Local energies of the XYZ chain in a field

Each site n ∈ ℤ has a spin ½, with Pauli matrices Xₙ, Yₙ, Zₙ, and

H = Σₙ [ZₙZₙ₊₁ + 0.25 YₙYₙ₊₁ − 0.5 XₙXₙ₊₁ − 0.25 Xₙ].

Bound the ground-state energy per site, e, by Barta's inequality with Jastrow functions.

Bounds are rounded outwards (lower ones down, upper ones and ⟨H⟩ up), but a fraction's decimal after ≈ is rounded to the nearest. Gaps come from the printed bounds.

No off-diagonal element in the z basis is positive. The ground state is then nonnegative, so for any ψ > 0, e is an average of the local energy Hψ/ψ per site over configurations, and at least its minimum.

For ψ = 1 the local energy is 0 on the repeated pattern ↑, −1.5 on ↑↓, −1 on ↑↑↓ and −0.75 on ↑↑↑↓, and a search of all patterns finds nothing lower than −1.5.

For ψ = Πₙ u^((1/2) ZₙZₙ₊₁), lowering Zₙ and lowering Zₙ₊₁ multiplies ψ by u^(−Zₙ₋₁ − Zₙ₊₂); lowering Zₙ and raising Zₙ₊₁, by u^(−Zₙ₋₁ + Zₙ₊₂); lowering Zₙ, by u^(−Zₙ₋₁ − Zₙ₊₁) (with the values before the move).

pattern | local energy | at u = 11/16
↑ | 1 − u⁻² | −1.1157
↑↓ | −1 − 0.5u² | −1.2363
↑↑↓ | −2/3 − (1/3)u² | −0.8242
↑↑↑↓ | −0.625 − 0.0625(u⁻² + u²) | −0.7868

Each piece of the local energy depends on at most four consecutive spins, so a configuration is a path through overlapping words, and the lowest is a cycle. The table shows a few, including the lowest from a search of them all, the pattern ↑↓, so e ≥ −633/512 ≈ −1.2363.

For ψ = Πₙ u^((1/2) ZₙZₙ₊₁) v^((1/2) ZₙZₙ₊₂), lowering Zₙ and lowering Zₙ₊₁ multiplies ψ by u^(−Zₙ₋₁ − Zₙ₊₂) v^(−Zₙ₋₂ − Zₙ₋₁ − Zₙ₊₂ − Zₙ₊₃); lowering Zₙ and raising Zₙ₊₁, by u^(−Zₙ₋₁ + Zₙ₊₂) v^(−Zₙ₋₂ + Zₙ₋₁ − Zₙ₊₂ + Zₙ₊₃); lowering Zₙ, by u^(−Zₙ₋₁ − Zₙ₊₁) v^(−Zₙ₋₂ − Zₙ₊₂).

pattern | local energy | at u = 7/12, v = 9/8
↑ | 1 − 0.75u⁻²v⁻⁴ − 0.25u⁻²v⁻² | −0.9565
↑↓ | −1 − 0.25(u²v⁻⁴ + u²v⁻²) | −1.12032
↑↑↓ | −0.5 − (1/6)v² − 0.25u² − (1/12)u²v² | −0.8319
↑↑↑↓ | −0.5 − 0.0625(u⁻²v² + u²v²) − 0.125v⁻² | −0.8581
↑↑↓↓ | −0.125u⁻²v⁴ − 0.25v² − 0.375u²v⁴ | −1.1092
↑↑↑↑↓↓↓↓ | −0.375u⁻² | −1.1020

With words of six spins, the search finds no cycle below the pattern ↑↓, so e ≥ −1.1204.

A matrix-product state of bond dimension 16 gives e ≤ −1.0537. Each row below optimizes one factor for every product of z components of its type and of even degree. The factors printed above were simplified, so a row of the same type can do better. A gap is the distance to −1.0537 as a fraction of |e| ≈ 1.0537.

products | factors | e ≥ | gap | some lowest patterns | ⟨H⟩ in ψ | time
pairs, distance ≤ 1 | 1 | −1.225 | 16% | ↑, ↑↓ | −0.940 | 0.01 s
pairs, distance ≤ 2 | 2 | −1.119 | 6.2% | ↑↓, ↑↑↓↓, ↑↑↑↑↓↓↓↓ | −0.998 | 0.01 s
pairs, distance ≤ 3 | 3 | −1.108 | 5.2% | ↑, ↑↓, ↑↑↓↓ | −1.003 | 0.01 s
pairs, distance ≤ 4 | 4 | −1.088 | 3.3% | ↑, ↑↓, ↑↑↓↓ | −1.017 | 0.01 s
pairs, distance ≤ 5 | 5 | −1.086 | 3.1% | ↑, ↑↓, ↑↑↑↑↓↓ | −1.019 | 0.04 s
pairs, distance ≤ 6 | 6 | −1.084 | 2.9% | ↑, ↑↓, ↑↑↓↓↑↓↑↓ | not computed | 0.2 s
degree ≤ 4, distance ≤ 5 | 15 | −1.0630 | 0.88% | ↑↓, ↑↑↓, ↑↓↓ | −1.032 | 0.2 s
degree ≤ 4, distance ≤ 6 | 26 | −1.0601 | 0.61% | ↑↓, ↑↑↑↓, ↑↑↓↓ | not computed | 0.9 s

So local energies and that state give −1.0601 ≤ e ≤ −1.0537. The lower bound comes from the optimized factors of the row “degree ≤ 4, distance ≤ 6”, by a separate certificate that is not printed. For comparison, locally translation-invariant density matrices on six spins give e ≥ −1.0625 (0.1 s), a gap of 0.0088, which is 1.4 times wider than the 0.0064 of local energies.